Heat-bath dynamics of a lattice gas with excluded distances

Each site of an infinite chain is empty (0) or holds a particle (1). There may be no pair of particles at distance 3. A configuration's weight has a factor 1/2 for each pair of particles at distance 2. At rate 1 each site is redrawn given all the others. Bound the generator's gap Δ in equilibrium.

All bounds are rounded outwards (lower ones down, upper ones up). The percentage width comes from the printed bounds, as does the percentage after “at least”, which is rounded down.

Minus the generator is H = Σhᵢ, with projectors hᵢ = 1 − (conditional average over site i). In each context, with a dot for that site, the odds of 0:1 are
1:1 in 000·000 000·100 001·000 001·100
2:1 in 000·010 000·110 010·000 011·000
4:1 in 010·010
Elsewhere its value is forced.
The moves connect all fillings of 4 or more sites, so only constants are invariant.

Path coupling gives Δ ≥ κ if a one-site difference between two copies always heals faster, by κ, than it spreads. It spreads to a neighbour at the difference of that neighbour's two flip rates. The worst contexts, one for each net rate:
context | healing rate | spreading rates at offsets −3,−2,−1,1,2,3 | net
001000·000010 | 1 | 1/2, 2/15, 0, 0, 0, 1/3 | 1/30
000000·000010 | 1 | 1/2, 1/6, 0, 0, 0, 1/3 | 0
001000·000100 | 1 | 1/2, 2/15, 0, 0, 2/15, 1/2 | −4/15
000000·000100 | 1 | 1/2, 1/6, 0, 0, 2/15, 1/2 | −3/10
000000·000000 | 1 | 1/2, 1/6, 0, 0, 1/6, 1/2 | −1/3
So it fails.

On 2 free sites (in parentheses) between fixed ones, the nonzero blocks of H are
000(00,01,10,11)000 (and 2 more with this spectrum): [[2,−1,−1,0], [−1,2,0,−1], [−1,0,2,−1], [0,−1,−1,2]]/2, eigenvalues 0, 1 (×2), 2
000(00,10)001 (and 17 more with this spectrum): [[1,−1], [−1,1]]/2, eigenvalues 0, 1

On 3 free sites, the nonzero blocks of H are
000(000,001,010,011,100,101,110,111)000: [[9,−3,−3,0,−3,0,0,0], [−3,8,0,−3,0,−2,0,0], [−3,0,9,−3,0,0,−3,0], [0,−3,−3,8,0,0,0,−2], [−3,0,0,0,8,−2,−3,0], [0,−4,0,0,−4,11,0,−3], [0,0,−3,0,−3,0,8,−2], [0,0,0,−4,0,−3,−4,11]]/6, eigenvalues 0, 5/6, 1, 7/6, 11/6, …
000(000,010,100,110)001 (and 5 more with this spectrum): [[2,−1,−1,0], [−1,2,0,−1], [−1,0,2,−1], [0,−1,−1,2]]/2, eigenvalues 0, 1 (×2), 2
000(000,001,100,101)010 (and 1 more with this spectrum): [[25,−10,−15,0], [−20,30,0,−10], [−15,0,21,−6], [0,−20,−24,44]]/30, characteristic polynomial x(x − 2)(45x² − 90x + 44), eigenvalues 0, (15 − √5)/15, (15 + √5)/15, 2
000(000,100)011 (and 26 more with this spectrum): [[1,−1], [−1,1]]/2, eigenvalues 0, 1
010(000,001,100,101)010: [[10,−5,−5,0], [−10,13,0,−3], [−10,0,13,−3], [0,−12,−12,24]]/15, eigenvalues 0, 13/15, 17/15, 2

The transfer matrix on 000, 001, 010, 011, 100, 101, 110, 111 is [[2,2,0,0,0,0,0,0], [0,0,2,2,0,0,0,0], [0,0,0,0,2,1,0,0], [0,0,0,0,0,0,2,1], [2,0,0,0,0,0,0,0], [0,0,2,0,0,0,0,0], [0,0,0,0,2,0,0,0], [0,0,0,0,0,0,2,0]]/2. From 4x⁸ − 4x⁷ − 2x⁶ + 2x⁵ − 4x⁴ − 4x³ − 2x² + 2x + 1 = 0 its top eigenvalue is 1.558, with left vector (1, 0.6420, 0.5191, 0.4121, 0.5577, 0.1666, 0.3495, 0.1323) and right (1, 0.5577, 0.5191, 0.3495, 0.6420, 0.3333, 0.4121, 0.2646). Unrounded, these give P(0000) = 0.27155, P(0001) = 0.15143, P(0010) = 0.09050, P(0011) = 0.06093, P(0100) = 0.09050, P(0101) = 0.02349, P(0110) = 0.04613, P(0111) = 0.01481, P(1000) = 0.15143, P(1010) = 0.02349, P(1100) = 0.06093, P(1110) = 0.01481.

Upper bounds. A test function Σₓe^(ikx)uₓ gives Δ ≤ f/S, its Dirichlet form over its variance, per site. Below, [w] is 1 where the string w occurs and 0 elsewhere. For u = [0] at k = π/3, f sums probability × rate × |change|² over one direction of each move that contributes: (1→0)11 0.0148 × 2/3 × 1; 0(1→0)10 0.0461 × 1/2 × 1; 00(1→0)00 0.0718 × 1/2 × 1; 00(1→0)01 0.0186 × 2/3 × 1; 10(1→0)00 0.0186 × 2/3 × 1; 10(1→0)01 0.00484 × 4/5 × 1; 1(1→0)1 0.0148 × 1/2 × 1; 01(1→0)0 0.0461 × 1/2 × 1; 11(1→0) 0.0148 × 2/3 × 1. S is the Fourier sum of the covariances at all distances, and both come from unrounded values. The best few distinct bounds from each length of string, with k the best multiple of π/2 or π/3 for each u:
u | mean | covariance at distance 0, 1, … | k | S | f | Δ ≤
[0] | 0.749 | 0.188, 0.0129, −0.0245 | π/3 | 0.446 | 0.138 | 0.310
[00] | 0.574 | 0.244, 0.0930, −0.0584 | π/3 | 0.748 | 0.260 | 0.348
[01] | 0.175 | 0.144, −0.0306, −0.00711 | π/3 | 0.212 | 0.105 | 0.496
[000] | 0.423 | 0.244, 0.0926, −0.00458 | π/3 | 0.632 | 0.288 | 0.456
[001] | 0.151 | 0.129, −0.0229, −0.0229 | π/3 | 0.2092 | 0.1100 | 0.526
[0001] | 0.151 | 0.129, −0.0229, −0.0229, −0.0229 | π/3 | 0.2092 | 0.1100 | 0.526
Optimizing u on 4, 5, 6, 7, 9 sites (4, 6, 9, 18, 50 parameters, 0.1 s) gives Δ ≤ 0.299, 0.299, 0.297, 0.288, 0.288 at k = 17π/48.

Lower bounds. Let εₘ be the least nonzero level of m consecutive terms with the worst fixed boundary. Terms more than 3 apart commute, so their products are ≥ 0, and ‖h‖ ≤ 1. Squaring the block and adding its translates, as Knabe did, then gives Δ ≥ (mεₘ − 3²)/(m − 3), which no length below makes positive. More flexibly, a semidefinite program makes Σᵢⱼhᵢhⱼ/(m − |i − j|) − γΣhᵢ/m + Y⊗1 − 1⊗Y ≥ 0 on the block, where Y acts on the excited states of m − 1 terms, within each class of strings that they connect. Over all translates Y cancels and only distant products are missing, so H² ≥ γH and Δ ≥ γ.
m | largest matrix | εₘ ≥ | that boundary | unknowns in Y | γ | seconds
4 | 12 | 1/2 | 001…100 | 109 | 0.0406 | 0.3
5 | 18 | 0.4943 | 000…100 | 341 | 0.0504 | 0.4
6 | 27 | 0.4573 | 000…000 | 974 | 0.0765 | 0.9
7 | 45 | 0.4213 | 000…000 | 2660 | 0.259 | 7
8 | 75 | 0.4167 | 001…100 | 7198 | 0.261 | 63
9 | 125 | 0.3969 | 000…000 | – | not run | 0.1

What mattered at m = 6. Each version of that inequality is limited by a worst block state (uncertified), whose products at distance 0, 1, … add up to about the best γ, in units of its energy. With Y = 0 it has 25, <1, 25, 25, <1, 25% of its energy on successive terms, whereas Y forces equal shares.
version | % of its energy in the leading contexts | products by distance | γ
Y = 0 | 000·000: 37, 000·100: 12, 001·000: 12, 000·010: 10, the rest: 29 | 1.000, 0.013, −0.191, −0.845, 0.0004, 0.005 | none
no products beyond distance 3 | 000·000: 29.9, 000·100: 13.6, 001·000: 13.6, 000·010: 11.0, the rest: 31.9 | 1.0000, 0.0049, −0.1203, −0.8246 | 0.0599
full | 000·000: 32.0, 000·100: 14.4, 001·000: 14.4, 000·010: 10.1, the rest: 29.1 | 1.0000, 0.0038, −0.1038, −0.8294, 0.0002, 0.0057 | 0.0765

So 0.261 ≤ Δ ≤ 0.288, a width of 9.4% of the upper bound. The level ε₉ exceeds Δ by at least 37%.